Ising square pyramid of five spins with a mode that stretches one bond and shortens another

With Pauli matrices X, Y, Z, and no cut-off on the quanta, whose energy is the unit,
H = h + a†a + gV(a + a†), g = 0.6,
h = 0.5(X₁ + X₂ + X₃ + X₄ + X₅) − 0.25(Z₁Z₂ + Z₁Z₃ + Z₁Z₄ + Z₁Z₅ + Z₂Z₃ + Z₂Z₅ + Z₃Z₄ + Z₄Z₅),
V = −Z₁Z₄ + Z₄Z₅.
Enclose the lowest energy E.

Bounds are rounded outwards (lower ones down, upper ones up). Gaps come from the printed numbers.

h has the lowest level −2.915. With |A|² = A†A, dropping |a + gV|² leaves h − 0.36V² ≥ −3.519, where
V² = 2 − 2Z₁Z₅.
The bound ignores the commutators
C = [h, V] = i(Y₁Z₄ + Z₁Y₄ − Y₄Z₅ − Z₄Y₅),
D = [V, C] = −2(X₁ + X₅) − 4X₄ + 4Z₁X₄Z₅,
C†C = 4 + 2(X₁X₄ − Y₁Y₅ − Z₁Z₅ + X₄X₅).

Eigenstates have ⟨[H, Va]⟩ = ⟨(C − V)a − gV²⟩ = 0. Adding cg times this and its adjoint turns the square into |a + g(1 − c)V − gcC|², and leaves h − g²[(1 + c²)V² − c(1 − c)D + c²C†C]. Its lowest level, a lower bound on E for any c, is at least −3.292 at c = 0.1, −3.231 at 0.15, −3.202 at 0.2, −3.205 at 0.25 and −3.237 at 0.3 (near the best of eleven values tried, 10 ms in all). For c = 0.2 the operator is
h − 0.3744V² + 0.0576D − 0.0144C†C = −0.8064 + 0.3848(X₁ + X₅) + 0.5(X₂ + X₃) + 0.2696X₄ − 0.25(Z₁Z₂ + Z₁Z₃ + Z₁Z₄ + Z₂Z₃ + Z₂Z₅ + Z₃Z₄ + Z₄Z₅) − 0.0288(X₁X₄ − Y₁Y₅ + X₄X₅) + 0.5276Z₁Z₅ + 0.2304Z₁X₄Z₅.

The adiabatic bound works with the coordinate q = (a + a†)/2 instead. The zero-point energy of an oscillator of frequency κ gives a†a ≥ (1 − κ²)q² − (1 − κ)/2, and what is left can be minimized at each q. The lowest level of h + 1.2qV is concave in q, so it lies above its chords, and its slope is at most 2.4 in size. At q = −1.4, −1.2, …, 1.4 it is at least −4.423, −4.014, −3.644, −3.337, −3.119, −2.989, −2.928, −2.916, −2.948, −3.037, −3.203, −3.462, −3.8, −4.191, −4.612. With κ = 0.35 the worst piece is −1.845 − 1.955q + 0.8775q² − 0.325, at q ≈ 1.114, so E ≥ −3.259. A finer and wider grid gives −3.254 at κ = 0.35, and a coherent state at q = 0.05 gives E ≤ −2.916.

Ritz gives −3.026 with 1 quantum, −3.068 with 2, −3.0924 with 4 and −3.0949711 with 8. From below, E ≥ x if every 32×32 pivot Fₙ = h + n − x − (n + 1)g²VFₙ₊₁⁻¹V is positive, where a completed square shows Fₙ ≥ n/2 for large n. With that and Ritz at 19 quanta, E is in [−3.0949745, −3.0949744] (60 ms). Relative to the shift from h's level (≈ 0.180) the gaps are 236% (square), 59% (commutator) and 88% (adiabatic).

uncertified means | h | V² | D | C†C
lowest level at c = 0 | −2.62 | 2.50 | 8.33 | 7.21
at c = 0.2 | −2.73 | 2.10 | 7.20 | 6.91
Ritz state, with ⟨a†a⟩ ≈ 0.23 | −2.61 | 1.86 | 5.15 | 6.75

As g varies, with the lower bounds on the left:
g | square | commutator (c) | adiabatic (κ) | E | coherent state
0.15 | −2.937 | −2.926 (0.2) | −2.932 (0.97) | [−2.922, −2.921] | −2.915
0.3 | −3.014 | −2.962 (0.2) | −2.977 (0.88) | [−2.943, −2.942] | −2.915
0.45 | −3.182 | −3.040 (0.2) | −3.067 (0.7) | [−2.988, −2.987] | −2.915
0.6 | −3.519 | −3.202 (0.2) | −3.254 (0.35) | [−3.095, −3.094] | −2.916
0.9 | −4.944 | −4.454 (0.1) | −4.834 (0.1) | [−4.368, −4.367] | −4.351
1.2 | −7.316 | −6.866 (0.05) | −7.308 (0.05) | [−6.822, −6.821] | −6.818